Two coupled potential curves

(a) A particle on the line with two internal states has H = −d²/dx² + [[V₁, C], [C, V₂]] (ħ²/2m = 1), with V₁ = x² + 4x, V₂ = 9x² − 2x and C = 5. Enclose its lowest energy E₀.
(b) As in (a), with V₂ = 9x² − 2x + 2.
(c) As in (a), with V₂ = 9x² − 2x + 4.

Bounds are rounded outwards (lower ones down, upper ones up). Gaps and percentages come from the rounded numbers as printed.

(a) Each channel obeys −d²/dx² ≥ W′ − W² with a W of its own. So with Uᵢ = Vᵢ + Wᵢ′ − Wᵢ², H ≥ E if U₁ > E and (U₁ − E)(U₂ − E) ≥ C² everywhere.

The uncoupled oscillators' W₁ = x + 2 and W₂ = 3x − 1/3 give the constants −3 and 26/9, so E₀ ≥ −1/18 − √((53/18)² + 25) > −5.859.

Take W₁ = W₂ = x/2 + 1/2, and E = −29/6. Then
  U₁ − E = 3x²/4 + 7x/2 + 61/12 = (3/4)(x + 7/3)² + 1
  U₂ − E = 35x²/4 − 5x/2 + 61/12
  (U₁ − E)(U₂ − E) − C² = 105x⁴/16 + 115x³/4 + 949x²/24 + 61x/12 + 121/144 = (105/16)(x² + 46x/21 + 1/5)² + (38/7)(x − 7/114)² + 953/1710
so E₀ ≥ −29/6 > −4.834.

Take W₁ = x/2 + 3/4 and W₂ = 2x + 1/2, and E = −22/5. Then
  U₁ − E = 3x²/4 + 13x/4 + 347/80 = (3/4)(x + 13/6)² + 49/60
  U₂ − E = 5x² − 4x + 123/20
  (U₁ − E)(U₂ − E) − C² = 15x⁴/4 + 53x³/4 + 133x²/10 + 211x/80 + 2681/1600 = (15/4)(x² + 53x/30 + 1/5)² + (23/240)(x − 3/46)² + 877/575
so E₀ ≥ −22/5 = −4.4.

Upper bound. Put exp(−a(x − bᵢ)²/2) in channel i, with overlap exp(−a(b₁ − b₂)²/4). For a = 1, b₁ = −3/2 and b₂ = −1/2, the channels' energies are 1/2 + 1/2 − 15/4 = −11/4 and 1/2 + 9/2 + 13/4 = 33/4, and their coupling is 5e^(−1/4). So E₀ ≤ 11/4 − √((11/2)² + 25e^(−1/2)) < −3.988.

So −4.400 ≤ E₀ ≤ −3.988, a gap of 42% of the height above the lower adiabatic curve's minimum (0.982). Numerically (uncertified) E₀ ≈ −4.0843. On the same scale the lower bounds −5.859, −4.834 and −4.400 miss it by 181%, 76% and 32%, and the upper by 9.8%.

(b) The uncoupled oscillators' W₁ = x + 2 and W₂ = 3x − 1/3 give the constants −3 and 44/9, so E₀ ≥ 17/18 − √((71/18)² + 25) > −5.425.

Take W₁ = W₂ = 2x/3 + 5/6, and E = −17/4. Then
  U₁ − E = 5x²/9 + 26x/9 + 38/9 = (5/9)(x + 13/5)² + 7/15
  U₂ − E = 77x²/9 − 28x/9 + 56/9
  (U₁ − E)(U₂ − E) − C² = 385x⁴/81 + 1862x³/81 + 826x²/27 + 392x/81 + 103/81 = (385/81)(x² + 133x/55 + 1/4)² + (1253/2970)(x − 385/358)² + 4181/8592
so E₀ ≥ −17/4 = −4.25.

Take W₁ = 2x/3 + 1 and W₂ = 4x/3 + 1/3, and E = −49/12. Then
  U₁ − E = 5x²/9 + 8x/3 + 15/4 = (5/9)(x + 12/5)² + 11/20
  U₂ − E = 65x²/9 − 26x/9 + 263/36
  (U₁ − E)(U₂ − E) − C² = 325x⁴/81 + 1430x³/81 + 3797x²/162 + 467x/54 + 115/48 = (325/81)(x² + 11x/5 + 1/2)² + (1/162)(x − 29/2)² + 41/432
so E₀ ≥ −49/12 > −4.084.

For a = 1, b₁ = −3/2 and b₂ = −3/4, the channels' energies are 1/2 + 1/2 − 15/4 = −11/4 and 1/2 + 9/2 + 137/16 = 217/16, and their coupling is 5e^(−9/64). So E₀ ≤ 173/32 − √((261/32)² + 25e^(−9/32)) < −3.834.

So −4.084 ≤ E₀ ≤ −3.834, a gap of 34% of the height above the lower adiabatic curve's minimum (0.725). Numerically (uncertified) E₀ ≈ −3.8798. On the same scale the lower bounds −5.425, −4.250 and −4.084 miss it by 213%, 51% and 28%, and the upper by 6.3%.

(c) The uncoupled oscillators' W₁ = x + 2 and W₂ = 3x − 1/3 give the constants −3 and 62/9, so E₀ ≥ 35/18 − √((89/18)² + 25) > −5.088.

Take W₁ = W₂ = 3x/5 + 1, and E = −4. Then
  U₁ − E = 16x²/25 + 14x/5 + 18/5 = (16/25)(x + 35/16)² + 43/80
  U₂ − E = 216x²/25 − 16x/5 + 38/5
  (U₁ − E)(U₂ − E) − C² = 3456x⁴/625 + 2768x³/125 + 3376x²/125 + 244x/25 + 59/25 = (3456/625)(x² + 865x/432 + 5/12)² + (16/315)(x + 21/4)² + 1697x²/9450
so E₀ ≥ −4.

Take W₁ = 3x/4 + 5/4 and W₂ = 5x/4 + 3/4, and E = −31/8. Then
  U₁ − E = 7x²/16 + 17x/8 + 49/16 = (7/16)(x + 17/7)² + 27/56
  U₂ − E = 119x²/16 − 31x/8 + 137/16
  (U₁ − E)(U₂ − E) − C² = 833x⁴/256 + 903x³/64 + 2341x²/128 + 405x/64 + 313/256 = (833/256)(x² + 258x/119 + 1/3)² + (673/816)(x + 663/673)² + 5881/96912
so E₀ ≥ −31/8 = −3.875.

For a = 1, b₁ = −8/5 and b₂ = −4/5, the channels' energies are 1/2 + 1/2 − 96/25 = −71/25 and 1/2 + 9/2 + 284/25 = 409/25, and their coupling is 5e^(−4/25). So E₀ ≤ 169/25 − √((48/5)² + 25e^(−8/25)) < −3.743.

So −3.875 ≤ E₀ ≤ −3.743, a gap of 16% of the height above the lower adiabatic curve's minimum (0.806). Numerically (uncertified) E₀ ≈ −3.7629. On the same scale the lower bounds −5.088, −4.000 and −3.875 miss it by 164%, 29% and 14%, and the upper by 2.5%.